A local energy with a node for a quartic single well

(a) A particle on the line has H = −d²/dx² + V with V = x⁴/4 + x/2 (ħ²/2m = 1). E₀ < E₁ < … are its levels. Bound the excited level E₁.
(b) As in (a), with V = x⁴ + x/2.
(c) As in (a), with V = 4x⁴ + x/2.

Bounds are rounded outwards (lower ones down, upper ones up). Gaps and percentages come from the rounded numbers as printed.

(a) Let ξ = P exp(−∫W dx) have one node. States that vanish at ξ's node form a subspace of codimension one, on which Barta's argument works on each side, so E₁ ≥ inf U with U = Hξ/ξ = V + W′ − W² + (2WP′ − P″)/P. W is chosen to cancel the pole, and primes mean d/dx.

Take P = x + 1/4 and W = x + 1/4. Then
  2WP′ − P″ = 2x + 1/2 = 2(x + 1/4)
  V + W′ − W² = x⁴/4 − x² + 15/16
  U = x⁴/4 − x² + 47/16
  U − 31/16 = x⁴/4 − x² + 1 = (1/4)(x² − 2)² ≥ 0
so E₁ ≥ 31/16 > 1.937.

Upper bound. The eigenvalues of H on any two-dimensional subspace, its Ritz values, lie above E₀ and E₁ in turn. Take φ = e^(−(x + 1/6)²/2) and the orthogonal χ = (x + 1/6)φ. Matrix elements are taken as (g, Hh) = ∫(g′h′ + Vgh). Averaging over the normalized φ², x is Gaussian with mean −1/6 and variance 1/2, so ⟨x⟩ = −1/6, ⟨x²⟩ = 19/36, ⟨x³⟩ = −55/216, ⟨x⁴⟩ = 1081/1296, ⟨x⁵⟩ = −5041/7776 and ⟨x⁶⟩ = 102331/46656. Then
  (φ, Hφ) = ⟨x⁴/4 + x² + 5x/6 + 1/36⟩ = 1081/5184 + 19/36 − 5/36 + 1/36 = 3241/5184
  (φ, Hχ) = ⟨x⁵/4 + x⁴/24 + x³ + x² − 5x/6 − 35/216⟩ = −5041/31104 + 1081/31104 − 55/216 + 19/36 + 5/36 − 35/216 = 53/432
  (χ, Hχ) = ⟨x⁶/4 + x⁵/12 + 145x⁴/144 + 7x³/6 − 5x²/3 − 137x/216 + 1225/1296⟩ = 102331/186624 − 5041/93312 + 156745/186624 − 385/1296 − 95/108 + 137/1296 + 1225/1296 = 12529/10368
  ‖χ‖² = ⟨x² + x/3 + 1/36⟩ = 19/36 − 1/18 + 1/36 = 1/2
The Ritz values solve (E − 3241/5184)(E − 12529/5184) = 2809/93312, so E₀ ≤ 7885/5184 − √((43/48)² + 2809/93312) < 0.609 and E₁ ≤ 7885/5184 + √((43/48)² + 2809/93312) < 2.434.

So 1.937 ≤ E₁ ≤ 2.434, a gap of 28% of the spacing E₁ − E₀ (1.80). Numerically (uncertified) E₁ ≈ 2.3824. On the same scale the lower bound misses it by 25%, and the upper by 2.9%.

(b) Take P = x + 1/6 and W = 4x/3 + 2/9. Then
  2WP′ − P″ = 8x/3 + 4/9 = (8/3)(x + 1/6)
  V + W′ − W² = x⁴ − 16x²/9 − 5x/54 + 104/81
  U = x⁴ − 16x²/9 − 5x/54 + 320/81
  U − 76/25 = x⁴ − 16x²/9 − 5x/54 + 1844/2025 = (x² − 9/10)² + (1/45)(x − 25/12)² + 1/240 ≥ 0
so E₁ ≥ 76/25 = 3.04.

Upper bound. Take φ = e^(−5x²/6) and the orthogonal χ = xφ. Averaging over the normalized φ², x is Gaussian with mean 0 and variance 3/10, so ⟨x⟩ = 0, ⟨x²⟩ = 3/10, ⟨x³⟩ = 0, ⟨x⁴⟩ = 27/100, ⟨x⁵⟩ = 0 and ⟨x⁶⟩ = 81/200. Then
  (φ, Hφ) = ⟨x⁴ + 25x²/9 + x/2⟩ = 27/100 + 5/6 = 331/300
  (φ, Hχ) = ⟨x⁵ + 25x³/9 + x²/2 − 5x/3⟩ = 3/20
  (χ, Hχ) = ⟨x⁶ + 25x⁴/9 + x³/2 − 10x²/3 + 1⟩ = 81/200 + 3/4 − 1 + 1 = 231/200
  ‖χ‖² = ⟨x²⟩ = 3/10
The Ritz values solve (E − 331/300)(E − 77/20) = 3/40, so E₀ ≤ 743/300 − √((103/75)² + 3/40) < 1.08 and E₁ ≤ 743/300 + √((103/75)² + 3/40) < 3.88.

So 3.04 ≤ E₁ ≤ 3.88, a gap of 30% of the spacing E₁ − E₀ (2.77). Numerically (uncertified) E₁ ≈ 3.796. On the same scale the lower bound misses it by 27%, and the upper by 3.0%.

(c) Take P = x + 1/20 and W = 5x/2 + 1/8. Then
  2WP′ − P″ = 5x + 1/4 = 5(x + 1/20)
  V + W′ − W² = 4x⁴ − 25x²/4 − x/8 + 159/64
  U = 4x⁴ − 25x²/4 − x/8 + 479/64
  U − 39/8 = 4x⁴ − 25x²/4 − x/8 + 167/64 = 4(x² − 4/5)² + (3/20)(x − 5/12)² + 7/300 ≥ 0
so E₁ ≥ 39/8 > 4.87.

Upper bound. Take φ = e^(−5x²/4) and the orthogonal χ = xφ. Averaging over the normalized φ², x is Gaussian with mean 0 and variance 1/5, so ⟨x⟩ = 0, ⟨x²⟩ = 1/5, ⟨x³⟩ = 0, ⟨x⁴⟩ = 3/25, ⟨x⁵⟩ = 0 and ⟨x⁶⟩ = 3/25. Then
  (φ, Hφ) = ⟨4x⁴ + 25x²/4 + x/2⟩ = 12/25 + 5/4 = 173/100
  (φ, Hχ) = ⟨4x⁵ + 25x³/4 + x²/2 − 5x/2⟩ = 1/10
  (χ, Hχ) = ⟨4x⁶ + 25x⁴/4 + x³/2 − 5x² + 1⟩ = 12/25 + 3/4 − 1 + 1 = 123/100
  ‖χ‖² = ⟨x²⟩ = 1/5
The Ritz values solve (E − 173/100)(E − 123/20) = 1/20, so E₀ ≤ 197/50 − √((221/100)² + 1/20) < 1.72 and E₁ ≤ 197/50 + √((221/100)² + 1/20) < 6.17.

So 4.87 ≤ E₁ ≤ 6.17, a gap of 30% of the spacing E₁ − E₀ (4.36). Numerically (uncertified) E₁ ≈ 6.030. On the same scale the lower bound misses it by 27%, and the upper by 3.2%.